Weighted clusters for the spin-1/2 J–Q model on a modulated body-centred cubic lattice, J = (1, 0.8), Q = 5

Spins 1/2 sit on an infinite body-centred cubic lattice with a periodic pattern of couplings. Its 3D cell has four sites (A1, A2, B1, B2), and B1(1,−1,0) is B1 shifted by (1,−1,0) cells. Each cell's 16 bonds form two symmetry classes:
class 1, J₁ = 1: A1–B1, A1–B1(1,−1,0), A1–B2, A1–B2(−1,−1,0), A2–B1(0,0,1), A2–B1(1,−1,1), A2–B2, A2–B2(−1,−1,0) (making separate nets)
class 2, J₂ = 0.8: A1–B1(1,0,0), A1–B1(0,−1,0), A1–B2(−1,0,0), A1–B2(0,−1,0), A2–B1(1,0,1), A2–B1(0,−1,1), A2–B2(−1,0,0), A2–B2(0,−1,0) (making separate nets)
H = Σ J Sᵢ·Sⱼ − Q Σ R counts each bond once, with Q = 5 and ħ = 1. Each cell has a term R on the rings A1–B1(0,−1,0)–A2(0,0,−1)–B1(1,0,0) and A1–B2(−1,0,0)–A2–B2(0,−1,0). On a ring 1–2–3–4, R = Π₁₂Π₃₄ + Π₁₄Π₂₃, with the singlet projector Πᵢⱼ = 1/4 − Sᵢ·Sⱼ. Bound the ground-state energy per site, e.

Bounds are rounded outwards (lower ones down, upper ones up). Gaps and percentages come from the printed numbers.

Let c₁, c₂ be the means of ⟨S·S⟩ over each class and r that of ⟨R⟩ over the rings. Then e = 2c₁ + 1.6 c₂ − 2.5 r. One bond has S·S = −3/4, 1/4 at total spin 0, 1, with levels −0.75, 0.25 in class 1; −0.6, 0.2 in class 2. R lies between 0 and 3/2. Term by term, e ≥ −2 × 0.75 − 2 × 0.6 − (1/2) × 7.5 = −6.4500.

Any state bounds e from above. These repeat a unit along the given cell vectors, perhaps with commuting or disjoint gates on top, so that interval arithmetic can evaluate them on the infinite lattice.
optimized unit | repeated by | e ≤
four unentangled spins | (1,0,0) (0,1,0) (0,0,1) | −2.15 + 10⁻⁶
one 16-site cluster | (2,0,0) (1,0,−1) (0,2,0) | −2.5628
one 16-site cluster joined by four 4-site gates | (2,0,0) (1,0,−1) (0,2,0) | −2.7561

For Anderson's cluster bound, spread one cell's total couplings, 8 for c₁, 6.4 for c₂ and −10 for r, over the matching terms in a cluster, to make an operator W. Averaged over its symmetry copies, ⟨W⟩ = 4e in the ground state, so e ≥ λ/4 for its lowest eigenvalue λ. The weights can be tuned, and other terms added with weights that cancel over equivalent places, since neither changes that average. These are six of 50 clusters tried with tuned weights, each the best trade-off of bound and simplicity in its size range, except V, picked as a weaker contrast:
I, A1 with five of its eight neighbours and one further site: A1, B1, B1(1,0,0), B1(0,−1,0), B1(1,−1,0), A2(0,0,−1), B2(−1,0,0)
II, A1 with six of its eight neighbours and one further site: A1, B1, B1(1,0,0), B1(0,−1,0), B1(1,−1,0), A2(0,0,−1), B2(−1,0,0), B2(0,−1,0)
III, A1 with its eight neighbours and two further sites: A1, B1, B2, B1(1,−1,0), B2(−1,−1,0), A2, A2(0,0,−1), B1(1,0,0), B1(0,−1,0), B2(−1,0,0), B2(0,−1,0)
IV, a square with eight of its 22 neighbours and one further site: A1, B1, A1(0,1,0), B2, B1(0,−1,0), B2(0,−1,0), A1(0,−1,0), B1(1,0,0), B2(−1,0,0), A2, A2(0,0,−1), B1(1,−1,0), B2(−1,−1,0)
V, B1 with its eight neighbours and four further sites: B1, A1(−1,0,0), A1(0,1,0), A2(−1,0,−1), A2(0,1,−1), A1, A2(0,0,−1), A1(−1,1,0), A2(−1,1,−1), B1(1,0,0), B1(−1,0,0), B1(0,1,0), B1(0,−1,0)
VI, A1 with its eight neighbours and six further sites: A1, B1, B2, B1(1,−1,0), B2(−1,−1,0), A2, A2(0,0,−1), B1(1,0,0), B1(0,−1,0), B2(−1,0,0), B2(0,−1,0), A1(1,0,0), A1(−1,0,0), A1(0,1,0), A1(0,−1,0)

The table has certified lower bounds on e, with the number of free weights in brackets. The gap is from a row's best bound to the best trial state's energy, relative to 2.4436, that state's depth below the infinite-temperature energy −0.3125.
cluster | sites | bonds by class | equal weights | tuned weights | added pair terms | added four-site terms | gap | seconds
I | 7 | 4+5 | −4.4941 | −3.7025 (5) | −3.7025 (6) | −3.7025 (21) | 39% | 0.1
II | 8 | 4+6 | −4.4018 | −3.3561 (3) | −3.3561 (4) | −3.3386 (11) | 24% | 0.3
III | 11 | 8+8 | −3.7098 | −3.1885 (2) | −3.1768 (3) | −3.1767 (8) | 17% | 0.4
IV | 13 | 12+12 | −3.7516 | −3.1828 (4) | −3.1697 (8) | not run | 17% | 1
V | 13 | 12+12 | −4.5573 | −3.8136 (2) | −3.5970 (4) | −3.5849 (12) | 34% | 2
VI | 15 | 16+16 | −3.7614 | −3.1750 (4) | −3.1655 (5) | not run | 17% | 14
On VI, tuned weights close 58% of the gap from −3.7614 and added pair terms 0.94%. The 11 sites of III beat the 13 of V by 0.4082.

Number the sites of III from 1 to 11. Each row's terms share its weight evenly.
for | terms | equal weight | mean in a ground state of that W | tuned weight
c₁ | 1–2, 1–3, 1–4, 1–5 | 4 | −0.152 | 8.2
c₁ | 2–7, 3–6, 4–7, 5–6 | 4 | −0.161 | −0.2
c₂ | 1–8, 1–9, 1–10, 1–11 | 3.2 | −0.337 | 18.6
c₂ | 6–10, 6–11, 7–8, 7–9 | 3.2 | −0.487 | −12.2
r | 1–9–7–8, 1–10–6–11 | −10 | 1.095 | −10
Equal weights let c₂ be −0.487 on 6–10 but −0.337 on the equivalent 1–8. Tuning gives these two terms the weights −3.1 and 4.7, and both means become −0.352 in a mixture of the tuned W's lowest states. For total Sᶻ = 1/2, 3/2, 5/2, 7/2, 9/2, W's lowest levels are −12.7581, −12.7581, −12.7581, −12.7362, −11.6220, and no other sector goes below the least of them. With these rounded weights, interval Cholesky factorization proves W ≥ −12.7581, so e ≥ −3.1896. The table's −3.1885 comes from a separate certificate, with the weights tuned to seven decimals.

That optimum still tells apart operators that the lattice makes equivalent. Added terms equalize the set below.
added terms | mean beforehand | weight
S·S on 2–3, 2–5, 3–4, 4–5 | 0.249 | 1.24
S·S on 8–10, 8–11, 9–10, 9–11 | 0.206 | −1.24
The five earlier weights are now 8.18, −0.18, 18.69, −12.29, −10. With this rounding, W ≥ −12.7084, so e ≥ −3.1771, a gain of 0.0125. The table's −3.1768 comes from a separate certificate, with the weights tuned to seven decimals.

The best lower bound is the table's entry for VI with added pair terms, whose certificate isn't printed. So −3.1655 ≤ e ≤ −2.7561, which is 0.6061 to 1.0155 below the unentangled state's −2.15. Diagonalizing 20 sites with periods (2,−1,0) (1,2,0) (0,0,1) gives an uncertified −2.9792.
uncertified mean | optimum of cluster VI | best trial state | difference × coefficient in e
c₁ | −0.1759 | −0.1794 | −0.0070
c₂ | −0.3524 | −0.3174 | 0.0560
r | 0.8999 | 0.7558 | 0.3603
The last column adds up to 0.4093, which differs from cluster VI's gap of 0.4094 owing to rounding.

Retuning cluster IV, without added terms, at other values of Q gives these bounds, beside its uncertified means:
Q | e ≥ | c₁ | c₂ | r
2 | −1.8699 | −0.24 | −0.34 | 0.83
3 | −2.2947 | −0.22 | −0.35 | 0.87
4 | −2.7344 | −0.20 | −0.35 | 0.89
6 | −3.6368 | −0.17 | −0.35 | 0.91
7 | −4.0946 | −0.16 | −0.35 | 0.92
9 | −5.0172 | −0.15 | −0.35 | 0.93
Used as a trial state at another Q, the original ground state has energy e + (−0.5 r)(Q − 5), which can't be below that row's bound. Since e ≤ −2.7561, Q = 9 gives r ≤ (−5.0172 + 2.7561)/(−2) ≤ 1.131 and Q = 2 gives r ≥ (−1.8699 + 2.7561)/1.5 ≥ 0.590.